Order of two Bloch levels at Z in a tetragonal lattice with space group P4₂/mmc

A particle in the infinite continuum has H = −∇² + V, with

V = 0.2 C₁ − 0.2 C₂
C₁ = cos x + cos y
C₂ = cos x cos z − cos y cos z

The coordinates are the phases bᵢ·r of the cell's reciprocal basis, so ∇² = ∂x² + ∂y² + 1.5∂z², with energies in units of ħ²b₁²/2m. Reciprocal vectors G = (h, j, l) have integer entries, and |G|² = h² + j² + 1.5l².

At Bloch vector k = (0, 0, 1/2), sector A is even under (x, y, z) → (−x, y, z), and odd under (x, −y, z) and (x, y, −z). Sector B is even under (x, −y, z), and odd under (−x, y, z) and (x, y, −z). Bound their lowest levels, E_A and E_B, and Δ = E_B − E_A.

Bounds are rounded outwards (lower ones down, upper ones up). Percentages and bounds on Δ come from the printed numbers.

Term by term V ≥ −(0.2×2 + 0.2×2) = −0.8, and subdividing the cell proves V ≥ v = −0.401.

Sector A has symmetrized waves of kinetic energy 1.375, 2.375, 4.375, …, of which ten are needed.

function | kinetic energy t | mean square
f₁ = sin y sin(z/2) | 1.375 | 1/4
f₂ = cos x sin y sin(z/2) | 2.375 | 1/8
f₃ = sin 2y sin(z/2) | 4.375 | 1/4
f₄ = sin y sin(3z/2) | 4.375 | 1/4
f₅ = cos 2x sin y sin(z/2) | 5.375 | 1/8
f₆ = cos x sin 2y sin(z/2) | 5.375 | 1/8
f₇ = cos x sin y sin(3z/2) | 5.375 | 1/8
f₈ = sin 2y sin(3z/2) | 7.375 | 1/4
f₉ = cos 2x sin y sin(3z/2) | 8.375 | 1/8
f₁₀ = cos x sin 2y sin(3z/2) | 8.375 | 1/8

C₁f₁ = f₂ + (1/2) f₃
C₂f₁ = −(1/2) f₂ + (1/4) f₃ + (1/2) f₇ − (1/4) f₈
Vf₁ = 0.3 f₂ + 0.05 f₃ − 0.1 f₇ + 0.05 f₈
C₁f₂ = (1/2) f₁ + (1/2) f₅ + (1/2) f₆
C₂f₂ = −(1/4) f₁ + (1/4) f₄ − (1/4) f₅ + (1/4) f₆ + (1/4) f₉ − (1/4) f₁₀
Vf₂ = 0.15 f₁ − 0.05 f₄ + 0.15 f₅ + 0.05 f₆ − 0.05 f₉ + 0.05 f₁₀

So f₁ has energy θ = 1.375, and squared couplings (after normalization) w₂ = 0.3²/2 = 0.045, w₃ = 0.05² = 0.0025, w₇ = 0.1²/2 = 0.005 and w₈ = 0.05² = 0.0025. Orthogonal to f₁ and f₂, H ≥ t + v ≥ 4.375 − 0.401 = 3.974. So E = 1.3288 is a lower bound if the Schur complement of H − E on f₁ and f₂ is nonnegative. Each other function lowers that by at most the product of its couplings over t + v − E, which leaves 1/4 × [[a, b], [b, c]], with
a = 0.0462 − 0.0025/2.6452 − 0.005/3.6452 − 0.0025/5.6452 ≥ 0.04344
c = 0.5231 − 0.0025/2.6452 − 0.0125/3.6452 − 0.0025/6.6452 ≥ 0.51834
b = 0.15
As a > 0 and ac ≥ b², E_A ≥ 1.3288. From above, f₁ + u f₂ has energy (1.375 + 0.3 u + 1.1875 u²)/(1 + 0.5 u²), and u = −0.29 gives E_A ≤ 1.3319.

Sector B starts at t = 1.375, 2.375, 4.375, …, of which ten are needed.

function | t | mean square
g₁ = sin x sin(z/2) | 1.375 | 1/4
g₂ = sin x cos y sin(z/2) | 2.375 | 1/8
g₃ = sin 2x sin(z/2) | 4.375 | 1/4
g₄ = sin x sin(3z/2) | 4.375 | 1/4
g₅ = sin 2x cos y sin(z/2) | 5.375 | 1/8
g₆ = sin x cos y sin(3z/2) | 5.375 | 1/8
g₇ = sin 2x sin(3z/2) | 7.375 | 1/4
g₈ = sin 2x cos y sin(3z/2) | 8.375 | 1/8
g₉ = sin 3x sin(z/2) | 9.375 | 1/4
g₁₀ = sin 3x sin(3z/2) | 12.375 | 1/4

C₁g₁ = g₂ + (1/2) g₃
C₂g₁ = (1/2) g₂ − (1/4) g₃ − (1/2) g₆ + (1/4) g₇
Vg₁ = 0.1 g₂ + 0.15 g₃ + 0.1 g₆ − 0.05 g₇
C₁g₃ = (1/2) g₁ + g₅ + (1/2) g₉
C₂g₃ = −(1/4) g₁ + (1/4) g₄ + (1/2) g₅ − (1/2) g₈ − (1/4) g₉ + (1/4) g₁₀
Vg₃ = 0.15 g₁ − 0.05 g₄ + 0.1 g₅ + 0.1 g₈ + 0.15 g₉ − 0.05 g₁₀

Here θ = 1.375, and w₂ = 0.1²/2 = 0.005, w₃ = 0.15² = 0.0225, w₆ = 0.1²/2 = 0.005 and w₇ = 0.05² = 0.0025. Keeping g₁ and g₃, with E = 1.3575 below 2.375 − 0.401:
a = 0.0175 − 0.005/0.6165 − 0.005/3.6165 − 0.0025/5.6165 ≥ 0.00756
c = 3.0175 − 0.0025/2.6165 − 0.005/3.6165 − 0.005/6.6165 − 0.0225/7.6165 − 0.0025/10.6165 ≥ 3.01121
b = 0.15
As a > 0 and ac ≥ b², E_B ≥ 1.3575. From above, g₁ + u g₃ has energy (1.375 + 0.3 u + 4.375 u²)/(1 + u²), and u = −0.05 gives E_B ≤ 1.3676.

So far 0.0256 ≤ Δ ≤ 0.0388, which already puts A lower. Now let P project on a sector's n functions of least kinetic energy, listed above or not. Ritz's upper bound ignores the rest. Schur's lower bound keeps the couplings to them, but lowers V to −0.401 among them. Aronszajn's lowers W = V + 0.401 ≥ 0 to WP(PWP)⁻¹PW, and also bounds the second level, which Temple's inequality needs.

sector | n | Ritz (upper) | Schur | Aronszajn | Temple | (upper − best lower)/splitting | time
A | 1 | 1.375 | 1.304 | 1.314 | 1.303 | 192% | 4 ms
A | 4 | 1.3311 | 1.3289 | 1.3289 | 1.3231 | 6.9% | 4 ms
A | 11 | 1.3291163 | 1.3291150 | 1.3291150 | 1.3291051 | 0.0041% | 4 ms
A | 25 | 1.32911509 | 1.32911507 | 1.32911507 | 1.32911490 | 6.3×10⁻⁵% | 5 ms
B | 1 | 1.375 | 1.356 | 1.357 | 1.318 | 57% | 4 ms
B | 4 | 1.3626 | 1.3607 | 1.3607 | 1.3548 | 6.0% | 4 ms
B | 11 | 1.3608897 | 1.3608798 | 1.3608800 | 1.3608114 | 0.031% | 4 ms
B | 25 | 1.36088036 | 1.36088033 | 1.36088033 | 1.36088014 | 9.4×10⁻⁵% | 5 ms

Hence 0.03176524 ≤ Δ ≤ 0.03176529, and A is lower. Among all the levels at this k (uncertified), E_A is shared by bands 3 and 4 and E_B is shared by bands 7 and 8.

First-order perturbation theory gives Δ = 0, missing the splitting. Second order gives 1.375 − 0.045/1 − 0.0025/3 − 0.005/4 − 0.0025/6 ≈ 1.327500 for A, which is provably too low, by about 5.1% of |Δ|. For B it gives 1.375 − 0.005/1 − 0.0225/3 − 0.005/4 − 0.0025/6 ≈ 1.360833, which is provably too low, by about 0.15% of |Δ|.

Against E_A ≈ 1.329115075 (from a more precise calculation), at n = 11 the Ritz value, 1.329116255, is 0.000001180 too high and the Schur bound, 1.329115028, is 0.000000047 too low. The omitted part of the state has mean kinetic energy 11 and mean potential −0.03 (uncertified), where the bound assumes −0.401. Giving every omitted function the least of their kinetic energies, 9.375, makes the Schur bound 1.329114681, which multiplies its error by 8.4. Using the floor −0.8 instead makes the Schur bound 1.329114974, which multiplies its error by 2.1.